Bosons with density-assisted hopping on the two-leg ladder at filling 1

Each site of the infinite two-leg ladder holds any number of bosons, n = b†b. A site has 2 leg bonds and 1 rung bond.
H = −Σ_leg K_ij − ½ Σ_rung K_ij + Σ u_i, with K_ij = b_i†b_j + 0.2b_i†(n_i + n_j)b_j + h.c. and u = 3n(n − 1).
Bound e, the lowest energy per site at mean density ⟨n⟩ = 1.

Bounds and percentage ranges are rounded outwards (lower ends down, upper ends up). Gaps and other percentages come from the printed numbers.

Anderson's bound writes H as a sum of overlapping cluster Hamiltonians h, each at least its lowest level. Single bonds need no chemical potential here. Each h conserves N = Σ n, so small N can be diagonalized (levels at or near the minimum are rounded down, to certified floors). For the tail of large N, h is bounded by a sum of one-site floors, since K_ij ≤ κ_i + κ_j with κ = 0.8n + 0.4n².
A leg bond has h = −K₁₂ + 0.4(u₁ + u₂). On |1, 1⟩, |2, 0⟩ (symmetrized) it is [0, −2.4; −2.4, 2.4]. For N = 0…4 the lowest levels are 0, −1, −1.4833, −1.108, 0.037. For whole n the floor is 0.8n² − 2n ≥ 2n − 4.8 on each end, so h ≥ 2N − 9.6, which is at least 0.4 from N = 5 on.
A rung bond has 1/2 times the h of a leg bond.
So e ≥ −1.4833 + 1/2 × (−0.7417) ≥ −1.855.

For the star of bonds around a site, let h be 0.58u − 0.22n at the centre, plus the mean of 0.36u + 0.24n − K over its 2 leg neighbours, plus 0.06u + 0.18n − 0.25K for its rung neighbour. For N = 0…9 the lowest levels are 0, −0.817, −1.198, −1.365, −1.3687, −1.218, −0.915, −0.462, 0.14, 0.89. For whole n the floor is 1.24n² − 2.96n ≥ 0.6n − 2.32 on the centre, 0.34n² − 0.82n ≥ 0.6n − 1.48 on each of 2 tips and 0.08n² − 0.2n ≥ 0.6n − 2 on one tip, so h ≥ 0.6N − 7.28, which is at least −1.28 from N = 10 on. The stars add up to H with u replaced by u + 0.2n, so e ≥ −0.2 − 1.3687 ≥ −1.569.

Trial states bound e from above. The best Gutzwiller product of one-site states that was found has probabilities P(0), P(1), … ≈ 0.218, 0.583, 0.181, 0.017, 0.001, <0.001, … with |⟨b⟩| = 0.92. From its unrounded amplitudes, on-site energy 1.429 and hopping −2.742 give e ≤ −1.313. Products of clusters of 2 sites, holding 1/2 of the leg bonds, give −1.342. Matrix-product states of bond dimension 2, 4, 8 and 12 give −1.372, −1.407, −1.415 and −1.416.

In the table, a cluster's bonds first have equal weights within a class, each with its share of its ends. Then each u, n and bond gets its own weight. The chemical potential is optimized for every entry. Sectors up to the listed N are certified one by one, on symmetric states, which hold the lowest level by Perron–Frobenius. A double star is a bond and every bond that touches it. 'With all neighbours' adds every adjacent site, and all bonds among them. Gaps from the reweighted bounds to −1.416 are relative to T = 2.70, the size of the hopping energy in the matrix-product state.
clusters | sites | N ≤ | states in the largest sector | e ≥ (equal) | e ≥ (reweighted) | gap | seconds
bonds | 2, 2 | 24 | 13 | −1.855 | −1.855 | 16% | 0.2
stars | 4 | 10 | 161 | −1.579 | −1.569 | 5.7% | 0.3
4-rings | 4 | 10 | 76 | −1.627 | −1.627 | 7.8% | 0.06
double stars | 6, 6 | 15 | 7752 | −1.523 | −1.501 | 3.1% | 2
two 4-rings on one bond | 6 | 15 | 3936 | −1.520 | −1.510 | 3.5% | 0.7
bonds with all neighbours | 6, 6 | 15 | 7752 | −1.521 | −1.500 | 3.1% | 3

Once averaged over the lattice's symmetries, a state has the same ⟨n⟩, ⟨u⟩ and ⟨K⟩ throughout each class, and reweighting exploits that. The optimum of the equally weighted bonds with all neighbours has these uncertified averages (leaving out a cluster whose bonds' best weights are nearly 0, where any missing share lies):
part | averages | its best share of the class's u or K
α: 2 sites of degree 3 | ⟨n⟩ = 1.00, ⟨u⟩ = 1.20 | 0.73
β: 2 sites of degree 1 | ⟨n⟩ = 1.00, ⟨u⟩ = 1.05 | 0.17
γ: 2 sites of degree 2 | ⟨n⟩ = 1.00, ⟨u⟩ = 1.12 | 0.09
1 leg bond α–α | ⟨K⟩ = 2.12 | 0.49
2 leg bonds α–β | ⟨K⟩ = 2.17 | 0.50
2 rung bonds α–γ | ⟨K⟩ = 1.99 | 0.99
1 leg bond γ–γ | ⟨K⟩ = 2.21 | 0.01
After reweighting, ⟨u⟩ = 1.20 on sites, ⟨K⟩ = 2.17 on leg bonds and ⟨K⟩ = 2.11 on rung bonds. Leaving the weights of n, of u or of the bonds unoptimized gives −1.503, −1.520 or −1.518. With all weights free, also making equivalent sites agree on every P(n) up to n = 4 adds nothing visible. Thus −1.500 ≤ e ≤ −1.416, and the Gutzwiller bound is too high by 3.8% to 7.0% of T.

With the hopping scaled by s, using reweighted two 4-rings on one bond:
s | e ≥ | Gutzwiller e ≤ | its largest |⟨b⟩|
1/4 | −0.079 | 0.000 | 0
1/2 | −0.365 | −0.154 | 0.71
3/4 | −0.873 | −0.667 | 0.87
5/4 | −2.208 | −2.025 | 0.95
As e is concave in s, the true hopping energy at s = 1 is at least (−2.208 + 1.416)/0.25 = −3.168 and at most (−1.416 + 0.873)/0.25 = −2.172.